Stability against breakup of charges (+2, −1, +2, −1, −1) of masses (5, 5, 1, 1, 1)

Five point charges move in continuous three-dimensional space, with H = Σ pᵢ²/2mᵢ + Σᵢ<ⱼ qᵢqⱼ/rᵢⱼ and ħ = 1. Particles 1 to 5 have charges +2, −1, +2, −1, −1 and masses 5, 5, 1, 1, 1. E is the bottom of the spectrum, at zero total momentum, with identical particles symmetric in space. Labels such as 12 name groups of particles. Is there a bound state, and by how much?

All bounds are rounded outwards (lower ones down, upper ones up), with T and the required −V rounded up. Percentages come from the printed numbers and, except the first trial function's, are rounded down.

By the HVZ theorem the continuum starts at the lowest breakup into two fragments. A trial energy proves binding only against lower bounds on those. A fragment with no attraction counts as 0, and a pair with attraction −g/r and ν = 1/mᵢ + 1/mⱼ has −g²/(2ν). Triples are bounded below by a verified local energy (Barta) or by their pairs, and quadruples by a splitting into triples. Upper bounds come from Gaussians or from their own breakups. Rounded outwards:
12: g = 2, ν = 0.4, energy −5
14, 15: g = 2, ν = 1.2, energy [−1.6667, −1.6666]
23: g = 2, ν = 1.2, energy [−1.6667, −1.6666]
34, 35: g = 2, ν = 2, energy −1
123: [−5.0120, −5.0000], not shown to be below its pair 12
124, 125: [−5.4919, −5.4816], at least 9.6% below its pair 12
134, 135: [−1.6703, −1.6666], not shown to be below its pair 14
145: [−2.4128, −2.4082], at least 44% below its pair 14
234, 235: [−2.0828, −2.0787], at least 24% below its pair 23
345: [−1.4776, −1.4709], at least 47% below its pair 34
1234, 1235: [−6.0210, −6.0000]
1245: [−5.5701, −5.5060]
1345: [−2.8026, −2.6666]
2345: [−2.2001, −2.1036]

The breakups, up to symmetry, are:
fragments | their charges | energy
124 + 35 | 0, +1 | [−6.4919, −6.4816]
345 + 12 | 0, +1 | [−6.4776, −6.4709]
1234 + 5 | +2, −1 | [−6.0210, −6.0000]
1245 + 3 | −1, +2 | [−5.5701, −5.5060]
123 + 45 | +3, −2 | [−5.0120, −5.0000]
145 + 23 | 0, +1 | [−4.0795, −4.0748]
234 + 15 | 0, +1 | [−3.7495, −3.7453]
1345 + 2 | +2, −1 | [−2.8026, −2.6666]
2345 + 1 | −1, +2 | [−2.2001, −2.1036]
134 + 25 | +3, −2 | [−1.6703, −1.6666]
245 + 13 | −3, +4 | 0
The lowest is 124 + 35.

A first trial function is exp(−Σ aᵢⱼrᵢⱼ²), with a₁₂ = 7.1, a₁₄ = a₁₅ = 0.0053, a₂₃ = 0.0053, a₃₄ = a₃₅ = 0.19 and the rest zero. Its kinetic energy is (3/2)Σaν ≈ (3/2)(7.1 × 0.4 + 2 × 0.0053 × 1.2 + 0.0053 × 1.2 + 2 × 0.19 × 2) ≈ 5.43. Each ⟨1/r⟩ is √(8/(πΩ)), where Ω is the pair's resistance in a network of conductances aᵢⱼ: Ω₁₂ = 0.1408, Ω₁₃ = 64.07, Ω₁₄ = Ω₁₅ = 65.76, Ω₂₃ = 64.11, Ω₂₄ = Ω₂₅ = 65.81, Ω₃₄ = Ω₃₅ = 5.168, Ω₄₅ = 10.24. The potential energy is −2 × 4.253 + 4 × 0.1994 − 4 × 0.1968 − 2 × 0.1993 + 2 × 0.1967 − 4 × 0.7020 + 0.4987 ≈ −10.81. The total, about −5.38, is 17% short of −6.4919.

Sums of such Gaussians, symmetrized and with every aᵢⱼ locally optimized as a random search adds terms, under a growing cap on their widths, give in ball arithmetic the upper bounds U. Margins are relative, and rounded down.
Gaussians | U | margin below −6.4919 | below −6.4816 (no proof) | seconds
1 | −5.53 | −14.9% | −14.7% | 0.07
4 | −6.37 | −1.88% | −1.73% | 0.3
12 | −6.45 | −0.646% | −0.488% | 1.1
35 | −6.5516 | 0.919% | 1.07% | 2.2
100 | −6.5653 | 1.13% | 1.29% | 7.5
300 | −6.5677 | 1.16% | 1.32% | 30

U first passes −6.4919 with 35 Gaussians. The system is bound, by at least 0.0758. A separate splitting of H into triples gives E ≥ −7.246, so the binding energy is at most 0.765.

In the last trial state (⟨1/r⟩ is rounded so as to raise the energy, and ⟨r⟩ is uncertified):
pairs | qᵢqⱼ | ⟨1/r⟩ | ⟨r⟩ | ⟨r⟩ of the pair alone
12 | −2 | 4.9618 | 0.303 | 0.300
13 | +4 | 0.41348 | 3.00 | –
14, 15 | −2 | 0.65513 | 2.42 | 0.900
23 | −2 | 0.41795 | 3.00 | 0.900
24, 25 | +1 | 0.63052 | 2.42 | –
34, 35 | −2 | 0.79104 | 2.05 | 1.50
45 | +1 | 0.49383 | 2.72 | –
Its potential energy is thus V ≤ −13.135, and its kinetic energy is found to be T ≤ 12.550/m₁ + 12.368/m₂ + 0.59129/m₃ + 0.49655/m₄ + 0.49655/m₅. For other masses the same state, best dilated, gives E ≤ −V²/(4T). That proves binding if it's below each breakup whose fragments don't have opposite charges, since a 1/r tail binds any that do. For a fragment of three or more, lighter particles keep the lower bound, and ones f times as heavy at worst multiply it by f. For example:
change | T | E ≤ | those breakups ≥ | verdict
m₁ × 0.97 | 6.6457 | −6.490 | −6.492 (124 + 35) | undecided
m₁ × 1.03 | 6.4949 | −6.640 | −6.657 (124 + 35) | undecided
m₂ × 0.97 | 6.6445 | −6.491 | −6.492 (124 + 35) | undecided
m₂ × 1.03 | 6.4960 | −6.639 | −6.657 (124 + 35) | undecided
m₃ × 0.97 | 6.5863 | −6.548 | −6.478 (12 + 345) | bound
m₃ × 1.03 | 6.5508 | −6.584 | −6.522 (12 + 345) | bound
m₄ × 0.97 | 6.5834 | −6.551 | −6.492 (124 + 35) | bound
m₄ × 1.03 | 6.5536 | −6.581 | −6.657 (124 + 35) | undecided
m₄ and m₅ × 0.97 | 6.5988 | −6.536 | −6.478 (12 + 345) | bound
m₄ and m₅ × 1.03 | 6.5391 | −6.596 | −6.672 (124 + 35) | undecided
At the original masses it's enough that −V ≥ 13.060 > √(4 × 6.5680 × 6.4919). The repulsions add up to at most 3.409 and can only raise thresholds, so they could all be 2.2% stronger.